A ferromagnet with one antiferromagnetic bond on a graph of six sites and eight bonds

For spins ½, Dᵢⱼ = 1/4 − Sᵢ·Sⱼ projects a pair on its singlet. Up to which K is the polarized state, of energy 0, a ground state?
  (a) H = 2D₁₂ + D₁₃ + D₂₄ + 2D₃₄ + 3D₃₅ + 3D₄₅ + 2D₄₆ − K·D₃₆
  (b) H = D₁₃ + D₂₄ + D₃₄ + D₃₅ + D₃₆ + D₄₅ + D₄₆ − K·D₁₂
  (c) H = 4D₁₂ + D₁₃ + D₃₄ + D₃₅ + D₃₆ + D₄₅ + D₄₆ − K·D₂₄
  (d) H = 3D₁₂ + D₁₃ + D₂₄ + D₃₅ + D₃₆ + D₄₅ + D₄₆ − K·D₃₄

Bounds are rounded outwards (lower ones down, upper ones up).

(a) By the octopus inequality of Caputo, Liggett and Richthammer, a star of positive couplings obeys Σᵢ JᵢDₖᵢ ≥ Σ JᵢJⱼDᵢⱼ/ΣJ, summed over the pairs of its ends, just as a star of conductances equals a mesh. Remove sites 1, 2, 5 and 4 in turn:
  2D₁₂ + D₁₃ ≥ (2/3)D₂₃
  (2/3)D₂₃ + D₂₄ ≥ (2/5)D₃₄, making (12/5)D₃₄
  3D₃₅ + 3D₄₅ ≥ (3/2)D₃₄, making (39/10)D₃₄
  (39/10)D₃₄ + 2D₄₆ ≥ (78/59)D₃₆
So H ≥ (78/59 − K)D₃₆, whatever the number of flipped spins.

One flipped spin with amplitudes cᵢ has 2⟨ψ|Dᵢⱼ|ψ⟩ = (cᵢ − cⱼ)². Take the network's voltages, in reverse order: c₃ = 59, c₆ = 0,
  c₄ = (39c₃ + 20c₆)/59 = 39
  c₅ = (c₃ + c₄)/2 = 49
  c₂ = (3c₄ + 2c₃)/5 = 47
  c₁ = (2c₂ + c₃)/3 = 51
Then 2⟨ψ|H|ψ⟩ = 2·4² + 8² + 8² + 2·20² + 3·10² + 3·10² + 2·39² − 59²K = 4602 − 3481K. The threshold is exactly K = 78/59 ≈ 1.3220.

Subtracting the mean of c leaves this unchanged, and makes the squared norm 12213 − 245²/6 = 13253/6. At K = 2, then, the ground-state energy is at least 78/59 − 2 = −40/59 ≥ −0.6780 and at most (4602 − 6962)/(2·(13253/6)) ≤ −0.5342. Numerically (uncertified) it is −0.564.

(b) Remove sites 5, 6, 3 and 4 in turn:
  D₃₅ + D₄₅ ≥ (1/2)D₃₄, making (3/2)D₃₄
  D₃₆ + D₄₆ ≥ (1/2)D₃₄, making 2D₃₄
  D₁₃ + 2D₃₄ ≥ (2/3)D₁₄
  (2/3)D₁₄ + D₂₄ ≥ (2/5)D₁₂
So H ≥ (2/5 − K)D₁₂.

The voltages are c₁ = 10, c₂ = 0,
  c₄ = (3c₂ + 2c₁)/5 = 4
  c₃ = (c₁ + 2c₄)/3 = 6
  c₆ = (c₃ + c₄)/2 = 5
  c₅ = (c₃ + c₄)/2 = 5
Then 2⟨ψ|H|ψ⟩ = 4² + 4² + 2² + 1² + 1² + 1² + 1² − 10²K = 40 − 100K. The threshold is exactly K = 2/5 = 0.4.

The squared norm becomes 202 − 30²/6 = 52. At K = 1, then, the ground-state energy is at least 2/5 − 1 = −3/5 = −0.6 and at most (40 − 100)/(2·52) = −15/26 ≤ −0.5769. Numerically it is −0.581.

(c) Remove sites 1, 5, 6 and 3 in turn:
  4D₁₂ + D₁₃ ≥ (4/5)D₂₃
  D₃₅ + D₄₅ ≥ (1/2)D₃₄, making (3/2)D₃₄
  D₃₆ + D₄₆ ≥ (1/2)D₃₄, making 2D₃₄
  (4/5)D₂₃ + 2D₃₄ ≥ (4/7)D₂₄
So H ≥ (4/7 − K)D₂₄.

The voltages are c₂ = 7, c₄ = 0,
  c₃ = (5c₄ + 2c₂)/7 = 2
  c₆ = (c₃ + c₄)/2 = 1
  c₅ = (c₃ + c₄)/2 = 1
  c₁ = (4c₂ + c₃)/5 = 6
Then 2⟨ψ|H|ψ⟩ = 4·1² + 4² + 2² + 1² + 1² + 1² + 1² − 7²K = 28 − 49K. The threshold is exactly K = 4/7 ≈ 0.5714.

The squared norm becomes 91 − 17²/6 = 257/6. At K = 1, then, the ground-state energy is at least 4/7 − 1 = −3/7 ≥ −0.4286 and at most (28 − 49)/(2·(257/6)) = −63/257 ≤ −0.2451. Numerically it is −0.263.

(d) Remove sites 1, 2, 5 and 6 in turn:
  3D₁₂ + D₁₃ ≥ (3/4)D₂₃
  (3/4)D₂₃ + D₂₄ ≥ (3/7)D₃₄
  D₃₅ + D₄₅ ≥ (1/2)D₃₄, making (13/14)D₃₄
  D₃₆ + D₄₆ ≥ (1/2)D₃₄, making (10/7)D₃₄
So H ≥ (10/7 − K)D₃₄.

The voltages are c₃ = 14, c₄ = 0,
  c₆ = (c₃ + c₄)/2 = 7
  c₅ = (c₃ + c₄)/2 = 7
  c₂ = (4c₄ + 3c₃)/7 = 6
  c₁ = (3c₂ + c₃)/4 = 8
Then 2⟨ψ|H|ψ⟩ = 3·2² + 6² + 6² + 7² + 7² + 7² + 7² − 14²K = 280 − 196K. The threshold is exactly K = 10/7 ≈ 1.4286.

The squared norm becomes 394 − 42²/6 = 100. At K = 2, then, the ground-state energy is at least 10/7 − 2 = −4/7 ≥ −0.5715 and at most (280 − 392)/(2·100) = −0.56. Numerically it is −0.562.